Exactly solvable pieces for the SU(3) Heisenberg model on an eight-coordinated cubic net, J = (1, 1/4)

SU(3) spins, each with three colours, sit on an infinite eight-coordinated cubic net. Its 3D cell has six sites (A1 to A6), and A4(−1,0,0) is A4 shifted by (−1,0,0) cells. Each cell's 24 bonds form two symmetry classes:
class 1, J₁ = 1: A1–A2, A1–A4(−1,0,0), A1–A5, A1–A6, A2–A3(0,−1,0), A2–A4(1,0,0), A2–A5, A3–A4(1,1,0), A3–A5(0,−1,0), A3–A6(0,−1,−2), A4–A6(1,0,0), A5–A6(0,0,−2) (making separate nets)
class 2, J₂ = 1/4: A1–A2(−1,0,0), A1–A4, A1–A5(0,0,1), A1–A6(0,0,−1), A2–A3, A2–A4, A2–A5(0,−1,0), A3–A4(0,0,−1), A3–A5, A3–A6(1,0,−1), A4–A6(0,−1,−1), A5–A6(0,0,−1) (making a connected net)
H = Σ J Pᵢⱼ counts each bond once, and Pᵢⱼ swaps two sites' colours. Bound the ground-state energy per site, e.

Decimal bounds are rounded outwards (lower ones down, upper ones up). Gaps and percentages come from the printed numbers.

Let pₖ be the mean of ⟨P⟩ over class k. The classes have 2 and 2 bonds per site, so e = 2p₁ + (1/2)p₂. An operator inequality on a small piece, averaged over its symmetry copies, constrains p₁ and p₂ in any state. Minimizing e under such constraints gives a lower bound. A piece's sites are numbered as listed. The sum C of all swaps within a set equals Σ (column − row) over the boxes of its Young diagram, which has at most three rows, and subsets' diagrams combine by the Littlewood–Richardson rule. Diagrams are given by row lengths, in the order of the C terms.

Single bonds allow −1 ≤ p₁, p₂ ≤ 1, so e ≥ −5/2, with the optimum p = (−1, −1).

Stars.
(a) On the four-arm star {A1, A2, A5, A6, A4(−1,0,0)}, P₁₂+P₁₃+P₁₄+P₁₅ = C(1…5) − C(2…5) has minimum −2, at [2,2,1] [2,2] (C = −2, 0) and [3,1,1] [3,1] (C = 0, 2), and next −1, at [4,1] [4] (C = 5, 6). Its four bonds of class 1 give 4p₁ ≥ −2, which the last optimum's −4 violates.
(b) On the eight-arm star {A1, A2, A4, A5, A6, A2(−1,0,0), A4(−1,0,0), A5(0,0,1), A6(0,0,−1)}, P₁₂+P₁₃+P₁₄+P₁₅+P₁₆+P₁₇+P₁₈+P₁₉ = C(1…9) − C(2…9) has minimum −2, at [4,4,1] [4,4] (C = 6, 8), [5,3,1] [5,3] (C = 8, 10), [6,2,1] [6,2] (C = 12, 14) and others, and next −1. Its bonds 1–2, 1–4, 1–5, 1–7 (class 1) and 1–3, 1–6, 1–8, 1–9 (class 2) give 4p₁ + 4p₂ ≥ −2, which the last optimum's −8 violates.
By (a) and (b), e = (3/8)(4p₁) + (1/8)(4p₁ + 4p₂) ≥ −3/4 − 1/4 = −1, now at p = (−1/2, 0).

Simplices gain nothing, as p = (−1/2, 0) still satisfies both inequalities kept for these pieces: p₁ + 2p₂ ≥ −3, from equal weights on the triangle {A1, A2, A4}; and 3p₁ ≥ −3, from equal weights on the triangle {A1, A2, A5}.

Complete multipartite pieces.
(c) On the square {A1, A2, A4, A5} (opposite corners first), P₁₃+P₁₄+P₂₃+P₂₄ = C(1…4) − C(3,4) − C(1,2) has minimum −2, at [2,1,1] [2] [1,1] (C = −2, 1, −1) and [2,2] [2] [2] (C = 0, 1, 1), up to swapping like groups of sites, and next 0, for example at [2,1,1] [1,1] [1,1] (C = −2, −1, −1). Its bonds 1–4, 2–4 (class 1) and 1–3, 2–3 (class 2) give 2p₁ + 2p₂ ≥ −2, which the last optimum's −1 satisfies.
They gain nothing, as p = (−1/2, 0) still satisfies both inequalities kept for these pieces. The other is 4p₂ ≥ −2, from equal weights on the square {A1, A3(−1,0,0), A2(−1,0,0), A6(0,0,−1)} (opposite corners first).

Pieces with weighted inner bonds gain nothing, as p = (−1/2, 0) still satisfies all 26 inequalities kept for these pieces, which aren't listed here.

Trial states give upper bounds.
A group of n sites, antisymmetrized in n colours, has P = −1 inside. Between groups of n and m sites with s colours in common, ⟨P⟩ = s/(nm).
Colour {A1, A4(−1,0,0)} with 1,2, {A2} with 3, {A3, A5(0,−1,0)} with 1,2 and {A6} with 3, and repeat in every cell. Then p₁ = (2 × (−1) + 8 × 0 + 2 × 1/2)/12 = −1/12 and p₂ = (8 × 0 + 4 × 1/2)/12 = 1/6, so e ≤ −1/12 < −0.0833.
Colour {A1, A2, A5} with 1,2,3, {A3, A5(0,−1,0), A6(0,−1,−2)} with 1,2,3, {A4, A2(−1,0,0), A3(−1,−1,0)} with 1,2,3, {A6, A5(0,0,2), A3(0,1,2)} with 1,2,3, {A1(0,0,1), A6(0,0,1), A4(−1,0,1)} with 1,2,3 and {A4(0,0,1), A1(−1,0,1), A2(−1,0,1)} with 1,2,3, and repeat by (1,1,−1), (1,0,1) and (0,1,1). Then p₁ = (17 × (−1) + 19 × 1/3)/36 = −8/27 and p₂ = 1/3, so e ≤ −23/54 < −0.4259.
Random colours have e = 5/6, and the second state gains 34/27 on that.

Each row keeps the pieces above it, except in the last column. Gaps run from the exact fractions above to the −23/54 of the second state, relative to that gain.
pieces added | inequalities kept for these pieces (the strongest for each left side) | e ≥ | gap | e ≥ from these and single bonds
single bonds | 4 | −2.5000 | 165% | −2.5000
stars | 7 | −1.0000 | 46% | −1.0000
simplices | 2 | −1.0000 | 46% | −2.5000
complete multipartite pieces | 2 | −1.0000 | 46% | −2.0000
pieces with weighted inner bonds | 26 | −1.0000 | 46% | −1.8334
The last column also rests on:
  5p₁ + 3p₂ ≥ −4, from weights 2 (3–4, 3–5) and 1 (1–2, 1–3, 1–4, 1–5) on the 5-site piece {A1, A6, A2, A4, A5}
  for complete multipartite pieces, e = (3/2)p₁ + (1/4)(2p₁ + 2p₂) ≥ −3/2 − 1/2 = −2
  for pieces with weighted inner bonds, e = (7/6)p₁ + (1/6)(5p₁ + 3p₂) ≥ −7/6 − 2/3 = −11/6
Of the inequalities kept in all rows together, 30 aren't printed above, as no bound in the table needs them.

So −1.0000 ≤ e ≤ −0.4259. The second state leaves slack 22/27 in (a) and 58/27 in (b). Multiplied by 3/8 and 1/8, that is 53% and 47% of the gap of 31/54. With e ≤ −23/54, single bonds and the lettered inequalities force −0.500 ≤ p₁ ≤ −0.117; p₂ ≥ −0.383. Separable pairs have p₁ ≥ 0, so there are entangled bonds in class 1.

With unweighted pieces alone, the bound depends on the number of colours as follows:
colours | inequalities that decide | e ≥
2 | p₁ + 2p₂ ≥ 0 (triangle); 3p₁ ≥ 0 (triangle) | 0
3 | 4p₁ ≥ −2 (four-arm star); 4p₁ + 4p₂ ≥ −2 (eight-arm star) | −1
4 | 4p₁ ≥ −3 (four-arm star); 4p₁ + 4p₂ ≥ −3 (eight-arm star) | −3/2
5 | p₁ ≥ −1 (bond); 4p₁ + 4p₂ ≥ −4 (eight-arm star) | −2
6 | p₁ ≥ −1 (bond); 4p₁ + 4p₂ ≥ −5 (eight-arm star) | −17/8
8 | p₁ ≥ −1 (bond); 4p₁ + 4p₂ ≥ −7 (eight-arm star) | −19/8